The 1sσ level of FHe¹⁰⁺ at R = 0.6 bohr

An electron in ℝ³ has H = −½Δ − 9/r_A − 2/r_B in atomic units, with A and B fixed 0.6 apart. In ξ = (r_A+r_B)/0.6 and η = (r_B−r_A)/0.6, 1sσ has axial angular momentum m = 0, no node in ξ and no node in η. We enclose the 1sσ eigenvalue E.

Bounds are rounded outwards (lower ones down, upper ones up). Gaps and percentages come from the printed numbers, unless stated otherwise.

At R = 0 the level is the 1s state of charge 11, at −121/2. At large R, 1sσ becomes A's n = 1 parabolic state with n₁ = 0, n₂ = 0, at −81/2. The multipole series −81/2 − 2/R estimates −43.833, without proof.

With E = −(50/9)p², 2r_Ar_B(H−E) splits into
X = −∂(ξ²−1)∂ + p²(ξ²−1) − 6.6ξ on ξ > 1 and Y = −∂(1−η²)∂ + p²(1−η²) − 4.2η on |η| < 1.
Let α be X's lowest eigenvalue, and β Y's lowest. Both grow with p, and they cancel at the p of 1sσ. So any p and λ with α ≥ λ ≥ −β prove E ≥ −(50/9)p², and the reverse inequalities prove the reverse.

For a lower bound take p = 2.82 and λ = −1.15, and put ν = 6.6/2p = 55/47 and x = 5.64(ξ−1). Expand in Laguerre functions, f = e^(−x/2) Σ cₖLₖ(x). X is the diagonal 11.28(k+1/2) − ν(ν−1) − 6.6, plus D†D with D = x d/dx + x/2 − 8/47. D†D is a sum of squares that link neighbouring k. Dropping the squares that reach k ≥ 2 can only lower X + 1.15. It leaves a diagonal tail ≥ 22.5 and this form, exact in the proof and rounded here:
−0.009185c₀² + 11.27c₁² + (0.1702c₀ + c₁)².
Gaussian elimination, here and below on the exact form, gives the pivots 0.0198 (c₀), 10.8 (c₁). Each negative one counts an eigenvalue under λ, and with no negative pivot, α ≥ −1.15.

On series Σ (2l+1)uₗPₗ(η) of Legendre polynomials, Y − 1.15 has the form Σ [(2l+1)(l²+l−5.35)uₗ² + 4.2(l+1)(uₗ−uₗ₊₁)² + 7.9524(l+1)(l+2)(uₗ−uₗ₊₂)²/(2l+3)]. Dropping the squares that reach l ≥ 6 leaves a tail ≥ 36.65 and this symmetric 6×6 band matrix:
l | diagonal | to l+1 | to l+2 | pivot
0 | 4.152 | −4.2 | −5.302 | 4.15
1 | 12.09 | −8.4 | −9.543 | 7.84
2 | 43.18 | −12.6 | −13.63 | 12.3
3 | 103.2 | −16.8 | −17.67 | 21.3
4 | 183.3 | −21 | – | 53.7
5 | 309.8 | – | – | 224
With no negative pivot, β ≥ 1.15 and E ≥ −(50/9)(2.82)² ≥ −44.18.

For an upper bound keep every square, but set the coefficients with k ≥ 2 or l ≥ 6 to zero, which can only raise α and β. At p = 2.8, λ = −1.15 and ν = 33/28, X + 1.15 gives
−0.06046c₀² + 11.14c₁² + (0.1786c₀ + c₁)² + (−0.8214c₁)²,
which is about −0.029 at (c₀, c₁) = (1, 0), so α < −1.15. Y − 1.15 gives Σ [(2l+1)(l²+l−5.35)uₗ² + 4.2(l+1)(uₗ−uₗ₊₁)² + 7.84(l+1)(l+2)(uₗ−uₗ₊₂)²/(2l+3)], which is about −118 at (u₀, u₁, u₂, u₃, u₄, u₅) = (100, 62, 28, 10, 3, 1). So β < 1.15 and E < −43.55.

Keeping N Laguerre and L Legendre terms, and tuning p, gives these bounds on E. The spreads are the distances between the two bounds on α, and on β, at the true p.
N | L | α spread | β spread | lower | upper | gap/(−E) | time
0 | 0 | – | – | −156 | none | – | 6 ms
2 | 2 | 0.0001 | 6 | −118 | −34 | 192% | 7 ms
2 | 4 | 0.0001 | 0.7 | −49.8 | −43.4 | 15% | 6 ms
2 | 6 | 0.0001 | 0.008 | −43.903 | −43.842 | 0.14% | 7 ms
2 | 8 | 0.0001 | 2×10⁻⁵ | −43.8466 | −43.8453 | 0.0030% | 7 ms
3 | 10 | 2×10⁻⁶ | 2×10⁻⁸ | −43.845545 | −43.845528 | 3.9×10⁻⁵% | 20 ms
4 | 10 | 7×10⁻⁸ | 2×10⁻⁸ | −43.84553164 | −43.84553098 | 1.5×10⁻⁶% | 7 ms
The first row, with no squares, solves 2p + 3.3/p − 10.89/p² = 10.8. With long cuts but one whole group of squares omitted, the bound is −94.3 without p²(1−η²) (115% too low), −51.8 without 4.2(1−η) (18% too low) and −44.06 without D†D (0.49% too low). The estimate −43.833 was 0.029% too high.

Uncertified, the eigenfunctions of X and Y for 1sσ have ⟨ξ⟩ = 1.183, ⟨ξ²⟩ = 1.433, ⟨η⟩ = 0.811 and ⟨η²⟩ = 0.694. So ⟨1/r_A⟩ = (10/3)(1.183 + 0.811)/(1.433 − 0.694) = 8.99, ⟨1/r_B⟩ = (10/3)(1.183 − 0.811)/(1.433 − 0.694) = 1.68. Their unrounded values give ⟨−½Δ⟩ = 40.5 and, by the virial theorem, dE/dR = 5.6.

Changing the number of η nodes from 0, cuts that reach a gap of 0.01% before rounding give:
level | ξ, η nodes | p | N | L | E
1sσ | 0, 0 | 2.8 | 2 | 8 | [−43.847, −43.845]
2pσ | 0, 1 | 1.7 | 2 | 7 | [−15.380, −15.378]
3dσ | 0, 2 | 1.2 | 3 | 7 | [−7.4936, −7.4932]
4fσ | 0, 3 | 0.83 | 4 | 7 | [−3.8680, −3.8678]
5gσ | 0, 4 | 0.66 | 5 | 8 | [−2.4387, −2.4386]